Eight spin-polarized electrons on Haldane's sphere at 2l = 11 with V₁ repulsion

N = 8 spin-polarized electrons share the 12 orbitals of one Landau level on a sphere, a finite shell with l = 11/2. That is one flux quantum above the value 2l = (5/4) N of the conjugate Laughlin ν = 4/5 state. With n_m the number of pairs of angular momentum 2l − m (m odd), and Haldane's pseudopotentials V_m as coefficients,
H = n₁.
Bound the ground-state energy E.

After allowing for any numerical error, bounds are rounded outwards (lower ones down, upper ones up), and the certificate's constant down. Gaps come from the printed numbers.

The 6 numbers n_m ≥ 0 sum to 28. Spread evenly over the pair states they give 8.90909, the mean energy of all 495 states. The occupations 100111111001 of the L_z orbitals give E ≤ 7.69862. An unrestricted determinant (60 ms) gives E ≤ 7.37490. The best vector in 33 occupation states (10 ms) gives E ≤ 7.00001. Gaps to the best upper bound are given as shares of the 1.90908 gained below that mean.

Minimizing ⟨H⟩ over mean n_m, under conditions that every state obeys, bounds E from below. The rank-k density multipole has the square G_k = 8 + 2 Σ R_k(m) n_m ≥ 0, where the 6j symbol in R_k(m) = 12(−1)^m{11/2 11/2 11−m; 11/2 11/2 k} makes it a polynomial in x = (11 − m)(12 − m)/71.5 − 1: R₁ = x, R₂ = (429 x² + 6 x − 143)/280. The four holes form h_m = n_m − (1/3) w_m ≥ 0 pairs in a channel of w_m states, so n₁ ≥ 7, n₃ ≥ 17/3, n₅ ≥ 13/3 and so on.
The G_k with k ≤ 1 leave the bound at the trivial 0.
With G₁ and G₂ alone, the minimum 3.19298 has n₁ = 182/57, n₃ ≈ 18.96 and n₁₁ = 158/27, where R₂ ≈ −0.055, −0.510, 1.000 and G₁ = G₂ = 0. Dually, with rounded multipliers, every V_m ≥ 0.3990 + 1.1974 R₁ + 0.7982 R₂, and Σ R_k n_m ≥ −4, so E ≥ 28·0.3990 − 4·1.9956 ≥ 3.18960.
With G₁, …, G₃ alone, the minimum 4.62685 has n₁ ≈ 4.626856, n₃ ≈ 15.25, n₇ ≈ 4.31 and n₉ ≈ 3.81, where R₃ ≈ −0.429, −0.049, 0.176, −0.532 and G₁ = G₂ = G₃ = 0. Dually, again with rounded multipliers, every V_m ≥ 0.5485 + 1.2484 R₁ + 1.0554 R₂ + 0.3799 R₃, so E ≥ 28·0.5485 − 4·2.6837 ≥ 4.62320.
With G₁, …, G₆ alone, the minimum 4.66739 has n₁ ≈ 4.667396, n₃ ≈ 15.08, n₇ ≈ 5.52, n₉ ≈ 1.06 and n₁₁ ≈ 1.67, where R₆ ≈ −0.165, −0.275, −0.087, −0.259, 1.000 and G₁ = G₂ = G₃ = G₆ = 0.
With G₁, …, G₈ alone, the minimum 5.44717 has n₁ ≈ 5.44717, n₃ ≈ 11.42, n₅ ≈ 6.61, n₇ ≈ 0.0888, n₉ ≈ 2.52 and n₁₁ ≈ 1.91, where R₈ ≈ −0.016, −0.241, −0.275, 0.395, −0.510, 1.000 and G₁ = G₂ = G₅ = G₇ = G₈ = 0.
Each row gives the bound, and the multipole that its minimum violates most, both from unrounded n_m.
conditions | E ≥ | gap | worst multipole | time
G_k, k ≤ 1 | 0.00000 | 367% | G₂ = −16 | <1 ms
G_k, k ≤ 2 | 3.19298 | 199% | G₇ = −19 | <1 ms
G_k, k ≤ 3 | 4.62685 | 124% | G₆ = −4.6 | <1 ms
G_k, k ≤ 4 | 4.62685 | 124% | G₆ = −4.6 | <1 ms
G_k, k ≤ 5 | 4.62685 | 124% | G₆ = −4.6 | <1 ms
G_k, k ≤ 6 | 4.66739 | 122% | G₇ = −9.9 | <1 ms
G_k, k ≤ 8 | 5.44717 | 81% | G₉ = −0.85 | <1 ms
G_k, k ≤ 10 | 5.44922 | 81% | all ≥ 0 | <1 ms
all G_k, holes | 7.00000 | 0.00052% | all ≥ 0 | 2 ms

A rounded certificate for the full linear program subtracts
h₁
from H, leaving the constant 7.0000000 and pair energies ≥ 0.0000000. So E ≥ 0 + 7.0000000 ≥ 7.00000.

In all, 7.00000 ≤ E ≤ 7.00001.

The mean n_m at each optimum, and the structure factor from all the unrounded n_m (uncertified):
m | x | spread evenly | linear program | best trial
1 | 0.54 | 8.91 | 7.00 | 7.00
3 | 0.01 | 7.21 | 9.61 | 8.87
5 | −0.41 | 5.52 | 4.33 | 5.63
7 | −0.72 | 3.82 | 3.00 | 3.82
9 | −0.92 | 2.12 | 3.72 | 2.23
11 | −1.00 | 0.42 | 0.33 | 0.45
G_k/8 for k = 1, …, 11, linear program: 0.04, 0.38, 0.18, 1.03, 0.67, 0.10, 0.34, 0, 0.62, 0.46, 0.19.
Best trial: 0.07, 0.20, 0.54, 0.77, 0.58, 0.34, 0.24, 0.26, 0.32, 0.36, 0.34.

With the same H and other fluxes:
2l | E ≥ | E ≤
9 | 10.19999 | 10.20001
10 | 8.63636 | 8.63637
11 | 7.00000 | 7.00001
12 | 5.30769 | 5.30770
The cusp E(10) + E(12) − 2E(11) lies between −0.05597 and −0.05593, so it is negative.